Quantum Max Cut on an open chain of 11

On 11 qubits, hᵢⱼ = (1 − SWAPᵢⱼ)/2 projects on a singlet. Bound the top eigenvalue λ of Σ hᵢⱼ over the 10 edges 1–2, 2–3, 3–4, 4–5, 5–6, 6–7, 7–8, 8–9, 9–10, 10–11.

Bounds are rounded outwards (lower ones down, upper ones up). Percentages come from the printed bounds, and the share of λ that the matching achieves is rounded down.

Any state's score bounds λ from below. A maximum cut, {1,3,5,7,9,11} | {2,4,6,8,10}, takes every edge, and scores 10/2 as a product state. Singlets on the matching 2–3, 4–5, 6–7, 8–9, 10–11 leave 1/4 on the other edges, and score 5 + 5/4 = 6.25.

From above, a star of d edges has Σh ≤ (d+1)/2, so the positive parts of 2⟨h⟩ − 1 form a fractional matching. Its dual, yᵢ + yⱼ ≥ 1 with y = 1 on {2,4,6,8,10} (0 elsewhere), gives λ ≤ (10 + 5)/2 = 7.5.

Squares of Hermitian operators are nonnegative, and expand by h² = h and {hᵢⱼ, hᵢₖ} = (hᵢⱼ + hᵢₖ − hⱼₖ)/2. Images are under (1 11)(2 10)(3 9)(4 8)(5 7).
  (3 − 2(h₁,₂ + h₂,₃))² = 9 − 6(h₁,₂ + h₂,₃) − 2h₁,₃, weight 1, 2 images
  (3 − 2(h₃,₄ + h₄,₅))² = 9 − 6(h₃,₄ + h₄,₅) − 2h₃,₅, weight 1, 2 images
  (3 − 2(h₅,₆ + h₆,₇))² = 9 − 6(h₅,₆ + h₆,₇) − 2h₅,₇, weight 1
The weighted sum is ≥ 0, with constant 2×9 + 2×9 + 9 = 45. Dropping non-edges, each coefficient of −h should reach 6:
  1–2, 10–11: 6
  2–3, 9–10: 6
  3–4, 8–9: 6
  4–5, 7–8: 6
  5–6, 6–7: 6
So λ ≤ 45/6 = 7.5.

Diagonalization certifies 7.13209 ≤ λ ≤ 7.13210. Measured from the lower end, the stars are 5.2% off and these squares 5.2%. At level k of a hierarchy, a semidefinite program finds the best sum of squares of degree-k polynomials in Paulis or swaps:
  Pauli level 1 (30 moments): λ ≤ 10.0001, 40% off
  swap level 1 (540 moments, 0.2 s): λ ≤ 7.2114, 1.1% off
  Pauli level 2 (540 moments, 0.4 s): λ ≤ 7.1372, 0.072% off
  swap level 1 plus products of two edges (977 moments, 0.8 s): λ ≤ 7.13258, 0.0069% off

Uncertified ⟨h⟩ at swap level 1 (in brackets, the top eigenstate), for one edge of each symmetry class: 0.86 (0.88) on 1–2, 0.59 (0.57) on 2–3, 0.76 (0.77) on 3–4, 0.68 (0.65) on 4–5, 0.71 (0.70) on 5–6. The relaxation puts 4.005 on the 10 pairs within {1…5}, where a total spin ≥ 1/2 allows (5 − 1)(5 + 3)/8 = 4. That constraint with its symmetry images gains almost nothing.

Total spin 11/2 scores 0. For each lower total spin S, the top eigenvalue, and its bound from swap level 1 with ⟨hS²⟩ = S(S+1)⟨h⟩ imposed:
  S = 9/2, irrep [10,1], dimension 11 − 1 = 10: 1.959; bound 2.046
  S = 7/2, irrep [9,2], dimension 55 − 11 = 44: 3.782; bound 4.042
  S = 5/2, irrep [8,3], dimension 165 − 55 = 110: 5.345; bound 5.683
  S = 3/2, irrep [7,4], dimension 330 − 165 = 165: 6.510; bound 6.771
  S = 1/2, irrep [6,5], dimension 462 − 330 = 132: 7.132; bound 7.210
Only S = 1/2 has a bound reaching λ.

By the printed squares alone, the matching achieves 6.25/7.5 ≥ 83.3% of λ.